Two coupled potential curves

(a) A particle on the line with two internal states has H = −d²/dx² + [[V₁, C], [C, V₂]] (ħ²/2m = 1), with V₁ = 4x², V₂ = x² − x and C = x. Enclose its lowest energy E₀.
(b) As in (a), with V₂ = x² − 2x.
(c) As in (a), with V₂ = x² − 6x.

Bounds are rounded outwards (lower ones down, upper ones up). Gaps and percentages come from the rounded numbers as printed.

(a) Each channel obeys −d²/dx² ≥ W′ − W² with a W of its own. So with Uᵢ = Vᵢ + Wᵢ′ − Wᵢ², H ≥ E if U₁ > E and (U₁ − E)(U₂ − E) ≥ C² everywhere.

Take W₁ = x/2 and W₂ = x − 1/2, and E = 7/16. Then
  U₁ − E = 15x²/4 + 1/16
  U₂ − E = 5/16
  (U₁ − E)(U₂ − E) − C² = 11x²/64 + 5/256
so E₀ ≥ 7/16 > 0.437.

Upper bound. Put exp(−a(x − bᵢ)²/2) in channel i, with overlap exp(−a(b₁ − b₂)²/4). For a = 1, b₁ = 1/2 and b₂ = 1/2, the channels' energies are 1/2 + 2 + 1 = 7/2 and 1/2 + 1/2 − 1/4 = 3/4, and their coupling is 1/2. So E₀ ≤ 17/8 − √((11/8)² + 1/4) = 17/8 − √137/8 < 0.662.

So 0.437 ≤ E₀ ≤ 0.662, a gap of 21% of the height above the lower adiabatic curve's minimum (1.06). Numerically (uncertified) E₀ ≈ 0.6272. On the same scale the lower bound misses it by 18%, and the upper by 3.3%.

(b) Take W₁ = W₂ = 7x/8 − 7/8, and E = −3/8. Then
  U₁ − E = 207x²/64 + 49x/32 + 31/64 = (207/64)(x + 49/207)² + 251/828
  U₂ − E = 15x²/64 − 15x/32 + 31/64
  (U₁ − E)(U₂ − E) − C² = 3105x⁴/4096 − 1185x³/1024 − 77x²/2048 + 527x/1024 + 961/4096 = (x + 1/3)²[(3105/4096)(x − 227/207)² + 1255/17664] + (1/256)(x + 17/3)²
so E₀ ≥ −3/8 = −0.375.

Take W₁ = 0 and W₂ = x − 1, and E = −4/15. Then
  U₁ − E = 4x² + 4/15
  U₂ − E = 4/15
  (U₁ − E)(U₂ − E) − C² = x²/15 + 16/225
so E₀ ≥ −4/15 > −0.267.

For a = 1, b₁ = 4/5 and b₂ = 1, the channels' energies are 1/2 + 2 + 64/25 = 253/50 and 1/2 + 1/2 − 1 = 0, and their coupling is 9e^(−1/100)/10. So E₀ ≤ 253/100 − √((253/100)² + 81e^(−1/50)/100) < −0.152.

So −0.267 ≤ E₀ ≤ −0.152, a gap of 11% of the height above the lower adiabatic curve's minimum (1.03). Numerically (uncertified) E₀ ≈ −0.1628. On the same scale the lower bounds −0.375 and −0.267 miss it by 21% and 10%, and the upper by 1.0%.

(c) Take W₁ = W₂ = 7x/8 − 27/10, and E = −67/8. Then
  U₁ − E = 207x²/64 + 189x/40 + 49/25 = (207/64)(x + 84/115)² + 539/2300
  U₂ − E = 15x²/64 − 51x/40 + 49/25
  (U₁ − E)(U₂ − E) − C² = 3105x⁴/4096 − 3861x³/1280 − 361x²/1600 + 3381x/500 + 2401/625 = (x + 4/5)²[(3105/4096)(x − 1604/575)² + 11829/368000] + (1/8)(x − 21/250)² + 22409/500000
so E₀ ≥ −67/8 = −8.375.

For a = 1, b₁ = 3 and b₂ = 3, the channels' energies are 1/2 + 2 + 36 = 77/2 and 1/2 + 1/2 − 9 = −8, and their coupling is 3. So E₀ ≤ 61/4 − √((93/4)² + 9) = 61/4 − 3√977/4 < −8.1927.

So −8.3750 ≤ E₀ ≤ −8.1927, a gap of 18% of the height above the lower adiabatic curve's minimum (1.00). Numerically (uncertified) E₀ ≈ −8.19628. On the same scale the lower bound misses it by 18%, and the upper by 0.36%.